How small can Xe²⁹⁺ be?

Xe²⁹⁺ (manganese-like xenon) has 25 electrons and a fixed nucleus, with H = Σᵢ(−½∇ᵢ² − 54/rᵢ) + W (continuum, nonrelativistic, atomic units), where W sums 1/rᵢⱼ over 300 pairs. What do bounds on energies prove about ⟨Σrᵢ⟩, ⟨Σrᵢ²⟩ and ⟨Σ1/rᵢ²⟩ in an exact ground state, of energy E?

Bounds are rounded outwards (lower ones down, upper ones up), as are the two percentages that pin ⟨Σ1/rᵢ²⟩. The gap and percentages come from the printed numbers.

The Hartree–Fock determinant [Ar] 3d⁷ ⁴F gives E ≤ −6732. So for an observable A and any number t, a lower bound L on H + tA gives, in the ground state, t⟨A⟩ ≥ L − E ≥ L + 6732. Smearing the 25 electrons to Gaussians of width s lowers their repulsion, and their difference from a screening charge (charges q shaped like exp(−r²/a²)) has a positive Coulomb energy. Dropping that square gives Onsager's inequality W ≥ Σᵢu(rᵢ) − D, with u(r) = maxₛ[Σq erf(r/√(a² + s²))/r − 1/(√(2π)s)] and D = ΣΣqq′/√(π(a² + a′²)). That leaves independent electrons, whose lowest levels we add up. At t = 0, (q, a) = (2, 0.029), (6.9, 0.088), (16, 0.25) gives D ≤ 1460.94 (the unrounded sum of self-energies near 55.0, 216, 409 and cross terms near 168, 143, 470). At a few radii, with one term for each Gaussian and the smeared electron's self-energy last, adding the terms as rounded:

r | best s | u(r) | screened charge 54 − ru
0.02 | 0.020 | 58 + 85 + 72 − 20 = 195 | 50.1
0.05 | 0.029 | 36.6 + 76.5 + 70.8 − 13.8 = 170.1 | 45.5
0.1 | 0.045 | 19.8 + 58.5 + 67.6 − 8.9 = 137.0 | 40.3
0.2 | 0.078 | 10.0 + 33.9 + 57.6 − 5.1 = 96.4 | 34.7
0.5 | 0.20 | 4.00 + 13.78 + 31.13 − 1.99 = 46.92 | 30.5

Lower bounds on the filled levels of −½∇² − 54/r + u are 1s² −1270.25, 2s² −231.91, 2p⁶ −222.18, 3s² −77.93, 3p⁶ −73.80, 3d⁷ −66.25, so E ≥ −5399.81 − 1460.94 ≥ −6861. That gap, 129 or 1.9% of the upper bound's size, gets divided by t, so t can't be small, while a large t distorts the atom.

The virial theorem puts the kinetic energy at T ≤ 6861. Hardy's inequality gives ⟨Σ1/rᵢ²⟩ ≤ 8T ≤ 54888. Filling oscillator shells, 2 × 1.5 + 6 × 2.5 + 12 × 3.5 + 5 × 4.5 = 82.5, gives ⟨Σrᵢ²⟩ ≥ 82.5²/2T ≥ 0.49. Filling hydrogenic ones gives ⟨Σ1/rᵢ⟩ ≤ 2√((2/2 + 8/8 + 15/18)T) ≤ 279, so ⟨Σrᵢ⟩ ≥ 25²/279 ≥ 2.24. Adding tA to the one-electron potential, and refitting the screening, gives, around the best t:

A | t | L | ⟨A⟩
Σ1/rᵢ² | −0.015 | −7099 | ≤ 24467
Σ1/rᵢ² | −0.03 | −7375 | ≤ 21434
Σ1/rᵢ² | −0.07 | −8423 | ≤ 24158
Σ1/rᵢ² | 0.02 | −6589 | ≥ 7150
Σ1/rᵢ² | 0.05 | −6249 | ≥ 9660
Σ1/rᵢ² | 0.1 | −5805 | ≥ 9270
Σrᵢ | 150 | −6157 | ≥ 3.83
Σrᵢ | 300 | −5520 | ≥ 4.04
Σrᵢ | 700 | −4021 | ≥ 3.87
Σrᵢ² | 300 | −6502 | ≥ 0.76
Σrᵢ² | 700 | −6128 | ≥ 0.86
Σrᵢ² | 1500 | −5535 | ≥ 0.79

With the term 700r², (q, a) = (1.9, 0.029), (6.3, 0.084), (16.8, 0.19) gives D ≤ 1745.06 and, per electron, the lower bounds 1s² −1249.57, 2s² −205.51, 2p⁶ −197.41, 3d¹⁰ −20.10, 3p⁵ −17.44, so H + tA ≥ −4382.82 − 1745.06 ≥ −6128. Hence ⟨Σrᵢ²⟩ ≥ (−6128 + 6732)/700 ≥ 0.86. Compared with t = 0, this filling has 3 more in 3d, with 2 fewer in 3s and 1 fewer in 3p.

With the term 300r, (q, a) = (1.9, 0.028), (6.5, 0.085), (16.5, 0.19) gives D ≤ 1742.70 and, per electron, the lower bounds 1s² −1241.16, 2s² −181.78, 2p⁶ −176.14, 3d¹⁰ 8.19, 3s² 8.63, 3p³ 9.00, so H + tA ≥ −3776.56 − 1742.70 ≥ −5520. Hence ⟨Σrᵢ⟩ ≥ (−5520 + 6732)/300 ≥ 4.04.

The term −0.03/r² lowers the effective l of s states to √(¼ − 0.06) − ½ = −0.064. Then (q, a) = (1.9, 0.026), (7.1, 0.084), (16, 0.25) gives D ≤ 1498.94 and, per electron, the lower bounds 1s² −1468.56, 2s² −251.19, 2p⁶ −226.43, 3s² −82.03, 3p⁶ −74.62, 3d⁷ −66.47, so H + tA ≥ −5875.15 − 1498.94 ≥ −7375. Hence ⟨Σ1/rᵢ²⟩ ≤ (−7375 + 6732)/(−0.03) ≤ 21434.

For comparison, per electron in the determinant's (not canonical) orbitals:

subshell | ⟨1/r²⟩ | ⟨r⟩ | ⟨r²⟩
1s | 5738 | 0.0281 | 0.00106
2s | 619 | 0.120 | 0.0170
2p | 206 | 0.102 | 0.0127
3s | 136 | 0.307 | 0.107
3p | 44.9 | 0.296 | 0.101
3d | 25.4 | 0.263 | 0.0805
sum over all 25 | 14669 | 5.14 | 1.50

So ⟨Σ1/rᵢ²⟩, of which 1s supplies 78%, is pinned between 65% and 147% of the determinant's value. The bound on ⟨Σrᵢ⟩ reaches 79% (from T alone, 44%), and that on ⟨Σrᵢ²⟩, of which 3p supplies 40%, reaches 57% (from T alone, 33%). Neither gets an upper bound, since for t < 0 the energy is unbounded below.